Second-order bounds on the dipole moment μ_z of HPF⁻

HPF⁻ lies in the yz plane, with z pointing from P to F and H on the +y side. It has P–H = 1.46 Å, P–F = 1.74 Å and ∠HPF = 96°. Ĥ is the Coulomb Hamiltonian of 14 electrons (12 more are frozen) in 9 orbitals: 6a′² 7a′² 8a′² 2a″² 9a′² 10a′² 3a″² of Hartree–Fock (RHF) in aug-cc-pVDZ, and the 2 virtual combinations closest to the STO-3G space. Its rounded integrals define a finite-basis problem, not the continuum one. Energies are in Eh, with totals counted from E(RHF) = −440.766 Eh. The Fock levels are 6a′ −1.326 (93% on F), 7a′ −0.574 (55% on P), 8a′ −0.419 (85% on F), 2a″ −0.412 (96% on F), 9a′ −0.376 (59% on F), 10a′ −0.189 (66% on P), 3a″ −0.050 (95% on P), 11a′ 0.521 (81% on P) and 12a′ 0.651 (58% on P). Percentages are uncertified weights of orbitals on atoms and, below, of vectors in excitations i → a of the RHF determinant (only the largest are listed).

ψ is the lowest of 302 ¹A′ states (in Cs), and A is the dipole moment μ_z, Σqz over all charges q, about the centre of nuclear charge (in D). Operators are projected on these states. Enclose ⟨A⟩ in ψ with a width quadratic in the error of the trial states φ: the normalized Møller–Plesset wavefunctions through a given order. A sharp floor under the second level may be used. Bounds are rounded outwards. Widths are taken from the printed bounds; other table entries, intermediate steps and diagnostics use unrounded values.

As exceptions, shares of the width and ratios quoted in the text come from the printed numbers. The bound s on the sine of φ's angle to ψ is rounded up.

The one-electron matrix of A has the rounded eigenvalues −6.9, −5.28, −5.27, −3.91, 0.54, 3.04, 3.56, 3.8, 5.79, and the frozen electrons add 19.03. Filling the unrounded ones from either end with 7 pairs gives A₋ = −9.5 ≤ A ≤ A₊ = 34.2. The second ¹A′ level (87% 10a′ → 11a′), rounded down, is β = 0.349. A verified Cholesky factorization of Ĥ − β plus a rank-one term proves that only ψ lies below it (this step needs the whole matrix, and is not timed below). Let E and a be the means in φ, r = (Ĥ − E)φ, σ = ‖r‖ and f = (A − a)φ. By Temple and Eckart, the sine of φ's angle to ψ is at most s = σ/√(σ² + (β − E)²).

For x ⊥ φ, subtracting [Ĥ, |x⟩⟨φ| − |φ⟩⟨x|] from A leaves ⟨A⟩ unchanged since ψ is an eigenstate (the hypervirial theorem). In φ, the mean becomes a′ = a − 2⟨r, x⟩ and the spread ρ = ‖f − Kx‖, where K is Ĥ − E projected off φ. Splitting ψ along and across φ then puts ⟨A⟩ between a′ ∓ 2sρ + s²(A∓ − a′ ∓ 2σ‖x‖), and solving Kx ≈ f removes the term linear in s.

Order 3 has E = −0.0312 and σ = 0.01015, so s = 0.01015/√(0.01015² + 0.3802²) ≈ 0.0267. It has a = 1.2019, ‖f‖ = 4.395 and ⟨r, f⟩ = −0.00750. On f, K has mean 0.60736 and root mean square 0.61809, so the best multiple is x = (0.60736/0.61809²) f = 1.59 f, with ρ = 4.395×√(1 − (0.60736/0.61809)²) ≈ 0.815. With x minimizing ρ among m vectors f, Kf, …:
m | ms | ρ | ‖x‖ | a′ | 2sρ | lower | upper
0 | – | 4.39 | 0 | 1.2019 | 0.235 | 0.95 | 1.46
1 | 1 | 0.815 | 6.99 | 1.2257 | 0.0435 | 1.17 | 1.30
2 | 6 | 0.577 | 7.19 | 1.2276 | 0.0308 | 1.188 | 1.282
4 | 11 | 0.278 | 7.44 | 1.2283 | 0.0148 | 1.205 | 1.267
8 | 16 | 0.0444 | 7.59 | 1.2278 | 0.00237 | 1.217 | 1.254
16 | 22 | 0.000724 | 7.60 | 1.2277 | 3.87×10⁻⁵ | 1.219 | 1.252

At m = 16 the bounds are 1.2277 − 3.87×10⁻⁵ − 0.000712×(10.73 + 0.15) and 1.2277 + 3.87×10⁻⁵ + 0.000712×(32.97 + 0.15). The two terms in ρ are then 0.23% of the width, against 92% at m = 0. The last x is 50% 9a′ → 11a′, 34% 10a′ → 11a′ and 6.6% 8a′ → 11a′, and its largest contributions to a′ − a are 0.014 (9a′ → 11a′), 0.0037 (8a′ → 11a′) and 0.0017 (9a′² → 11a′²).

Diagonalization gives 1.22774, from which these errors are counted. Each row uses the first m within 15% of its best width, and the last column divides its width by 0.188, the distance from RHF's 1.040 to the uncertified true 1.228 (A₋ or A₊ marks a bound no better than that):
φ | dimension | σ | s | error of a | of the last a′ | width at m = 0 | m used | lower | upper | relative width
RHF | 1 | 0.211 | 0.518 | −0.19 | −0.012 | 22 | 2 | −4 | 12 | 85
order 1 | 76 | 0.0659 | 0.173 | −0.16 | 0.00031 | 4.4 | 8 | 0.8 | 2.3 | 8.0
order 2 | 302 | 0.0248 | 0.0651 | −0.063 | −0.00024 | 1.4 | 8 | 1.17 | 1.38 | 1.1
order 3 | 302 | 0.0102 | 0.0267 | −0.026 | −7.4×10⁻⁵ | 0.51 | 16 | 1.219 | 1.252 | 0.18
order 4 | 302 | 0.00450 | 0.0119 | −0.0092 | −1.9×10⁻⁵ | 0.22 | 16 | 1.2261 | 1.2324 | 0.034
order 6 | 302 | 0.00120 | 0.00315 | −0.0010 | −1.4×10⁻⁶ | 0.057 | 16 | 1.22762 | 1.22807 | 0.0024

From order 1 to order 6, s falls 55-fold, the plain width 77-fold and the corrected one 3300-fold. The RHF value, 1.040177, is first excluded by order 2, and order 6 proves that correlation in this space raises ⟨A⟩ by 0.18744 to 0.18790 D. ⟨A⟩ is positive, as order 1 is the first to prove. Of the uncertified shift, 0.188, changes of occupation (chiefly 7a′ −0.008, 9a′ −0.014, 10a′ −0.019, 11a′ +0.023 and 12a′ +0.025) supply 0.080. The other 0.108 is off-diagonal, A_pq times the density matrix, with its largest terms from 9a′–11a′ (2×2.57×0.0201 ≈ 0.10), 8a′–11a′ (2×0.959×0.0129 ≈ 0.025) and 8a′–9a′ (2×1.49×(−0.00596) ≈ −0.018).

Changing ∠HPF from 96°, with new orbitals, order 6 gives:
∠HPF | RHF | range | s | m | ρ | a′ | lower | upper
90° | 1 | [−9.6, 33.6] | 0.0027 | 16 | 0.00058 | 1.18892 | 1.18883 | 1.18916
120° | 1.16 | [−12.4, 36.6] | 0.0061 | 16 | 0.00092 | 1.3553 | 1.3548 | 1.3567
140° | 1.17 | [−14.2, 38.3] | 0.013 | 16 | 0.0024 | 1.3677 | 1.3653 | 1.3733
160° | 1.11 | [−15.2, 39.5] | 0.034 | 16 | 0.0083 | 1.261 | 1.241 | 1.305

So ⟨A⟩ is higher at 140° than at any other value shown.